Local energies for atoms coupled to cavities on a trigonal bipyramid

The bonds ⟨ij⟩ are 1–2, 1–3, 1–4, 1–5, 2–3, 2–4, 2–5, 3–4, 3–5. N bosonic excitations hop by −Σ t(bᵢ†bⱼ + bⱼ†bᵢ). On sites 4 and 5 a two-level atom holds at most one, at energy δ, and elsewhere a cavity holds any number, at energy 0. Enclose the lowest eigenvalue E₀ for
  (a) N = 3; t = 2; δ = 1
  (b) N = 3; t = 1; δ = −8
  (c) N = 3; t = 3; δ = −4

Bounds are rounded outwards (lower ones down, upper ones up). Percentages come from the rounded numbers as printed.

(a) Use the symmetric wavefunction ψ of the N positions, labelled by the sites' occupations. A hop from a site with n bosons then carries a factor n. No off-diagonal element is positive, so by Perron–Frobenius some ground state is nonnegative and has every symmetry. Up to the site permutations (1 2 3), (1 2) and (4 5), the amplitudes (with their weights) are ψ₁ on 30000 (3), ψ₂ on 21000 (18), ψ₃ on 20010 (18), ψ₄ on 11100 (6), ψ₅ on 11010 (36), ψ₆ on 10011 (18). The weight w counts the configurations that share an amplitude, times N!/Π nᵢ!. H is symmetric for the squared norm Σ wψ², and ⟨H⟩ = Σ wψ(Hψ)/Σ wψ². On the amplitudes, H acts as
  (Hψ)₁ = −12ψ₂ − 12ψ₃
  (Hψ)₂ = −2ψ₁ − 6ψ₂ − 4ψ₃ − 4ψ₄ − 8ψ₅
  (Hψ)₃ = −2ψ₁ − 4ψ₂ + ψ₃ − 8ψ₅ − 4ψ₆
  (Hψ)₄ = −12ψ₂ − 12ψ₅
  (Hψ)₅ = −4ψ₂ − 4ψ₃ − 2ψ₄ − 3ψ₅ − 4ψ₆
  (Hψ)₆ = −4ψ₃ − 8ψ₅ − 2ψ₆
The row sums are −24, −24, −17, −24, −17, −14, so E₀ ≥ −24 (Gershgorin).

For any positive ψ, the lowest level is a weighted average of the entry-by-entry ratios Hψ/ψ, as the overlap of ψ with that nonnegative ground state shows. So the least ratio is a lower bound (Barta), while ⟨H⟩ is an upper bound. ψ = (3, 3, 2, 3, 2, 2) gives Hψ = (−60, −60, −40, −60, −40, −28), with ratios −20, −20, −20, −20, −20, −14. The least gives E₀ ≥ −20, and ⟨H⟩ = (−540 − 3240 − 1440 − 1080 − 2880 − 1008)/(27 + 162 + 72 + 54 + 144 + 72) = −1132/59 ≤ −19.1864.

ψ = (16, 16, 10, 16, 10, 7) gives Hψ = (−312, −312, −194, −312, −194, −134), with ratios of about −19.5, −19.5, −19.4, −19.5, −19.4, −19.14. The least gives E₀ ≥ −39/2 = −19.5, and ⟨H⟩ = (−14976 − 89856 − 34920 − 29952 − 69840 − 16884)/(768 + 4608 + 1800 + 1536 + 3600 + 882) ≤ −19.4351.

ψ = (58, 58, 36, 58, 36, 25) gives Hψ = (−1128, −1128, −700, −1128, −700, −482), with ratios of about −19.45, −19.45, −19.44, −19.45, −19.44, −19.28. The least gives E₀ ≥ −564/29 ≥ −19.4483, and ⟨H⟩ = (−196272 − 1177632 − 453600 − 392544 − 907200 − 216900)/(10092 + 60552 + 23328 + 20184 + 46656 + 11250) ≤ −19.4357.

Hence −19.4483 ≤ E₀ ≤ −19.4357, a gap of 0.065% of the trial energy's depth below the best unsymmetrized configuration (at 0). Numerically (uncertified) E₀ ≈ −19.4358, so the lower bound has over 99% of the slack.

(b) Now
  (Hψ)₁ = −6ψ₂ − 6ψ₃
  (Hψ)₂ = −ψ₁ − 3ψ₂ − 2ψ₃ − 2ψ₄ − 4ψ₅
  (Hψ)₃ = −ψ₁ − 2ψ₂ − 8ψ₃ − 4ψ₅ − 2ψ₆
  (Hψ)₄ = −6ψ₂ − 6ψ₅
  (Hψ)₅ = −2ψ₂ − 2ψ₃ − ψ₄ − 10ψ₅ − 2ψ₆
  (Hψ)₆ = −2ψ₃ − 4ψ₅ − 18ψ₆
The row sums are −12, −12, −17, −12, −17, −24, so E₀ ≥ −24.

ψ = (1, 1, 2, 1, 2, 6) gives Hψ = (−18, −18, −39, −18, −39, −120), with ratios −18, −18, −19.5, −18, −19.5, −20. The least gives E₀ ≥ −20, and ⟨H⟩ = (−54 − 324 − 1404 − 108 − 2808 − 12960)/(3 + 18 + 72 + 6 + 144 + 648) = −218/11 ≤ −19.8181.

ψ = (3, 3, 6, 3, 6, 19) gives Hψ = (−54, −54, −119, −54, −119, −378), with ratios of about −18, −18, −19.83, −18, −19.83, −19.89. The least gives E₀ ≥ −378/19 ≥ −19.8948, and ⟨H⟩ = (−486 − 2916 − 12852 − 972 − 25704 − 129276)/(27 + 162 + 648 + 54 + 1296 + 6498) ≤ −19.8279.

ψ = (10, 10, 23, 10, 23, 75) gives Hψ = (−198, −198, −456, −198, −456, −1488), with ratios of about −19.8, −19.8, −19.83, −19.8, −19.83, −19.84. The least gives E₀ ≥ −19.84, and ⟨H⟩ = (−5940 − 35640 − 188784 − 11880 − 377568 − 2008800)/(300 + 1800 + 9522 + 600 + 19044 + 101250) = −8113/409 ≤ −19.8361.

Hence −19.84 ≤ E₀ ≤ −19.8361, a gap of 0.10% of the trial energy's depth below the best unsymmetrized configuration (at −16). Numerically E₀ ≈ −19.83619, so the lower bound has 98% of the slack.

(c) Now
  (Hψ)₁ = −18ψ₂ − 18ψ₃
  (Hψ)₂ = −3ψ₁ − 9ψ₂ − 6ψ₃ − 6ψ₄ − 12ψ₅
  (Hψ)₃ = −3ψ₁ − 6ψ₂ − 4ψ₃ − 12ψ₅ − 6ψ₆
  (Hψ)₄ = −18ψ₂ − 18ψ₅
  (Hψ)₅ = −6ψ₂ − 6ψ₃ − 3ψ₄ − 10ψ₅ − 6ψ₆
  (Hψ)₆ = −6ψ₃ − 12ψ₅ − 14ψ₆
The row sums are −36, −36, −31, −36, −31, −32, so E₀ ≥ −36.

ψ = (6, 6, 5, 6, 5, 5) gives Hψ = (−198, −198, −164, −198, −164, −160), with ratios −33, −33, −32.8, −33, −32.8, −32. The least gives E₀ ≥ −33, and ⟨H⟩ = (−3564 − 21384 − 14760 − 7128 − 29520 − 14400)/(108 + 648 + 450 + 216 + 900 + 450) = −2521/77 ≤ −32.7402.

ψ = (61, 61, 50, 61, 50, 48) gives Hψ = (−1998, −1998, −1637, −1998, −1637, −1572), with ratios of about −32.75, −32.75, −32.74, −32.75, −32.74, −32.75. The least gives E₀ ≥ −1998/61 ≥ −32.7541, and ⟨H⟩ = (−365634 − 2193804 − 1473300 − 731268 − 2946600 − 1358208)/(11163 + 66978 + 45000 + 22326 + 90000 + 41472) ≤ −32.7466.

Hence −32.7541 ≤ E₀ ≤ −32.7466, a gap of 0.030% of the trial energy's depth below the best unsymmetrized configuration (at −8). Numerically E₀ ≈ −32.74661, so the lower bound has over 99% of the slack.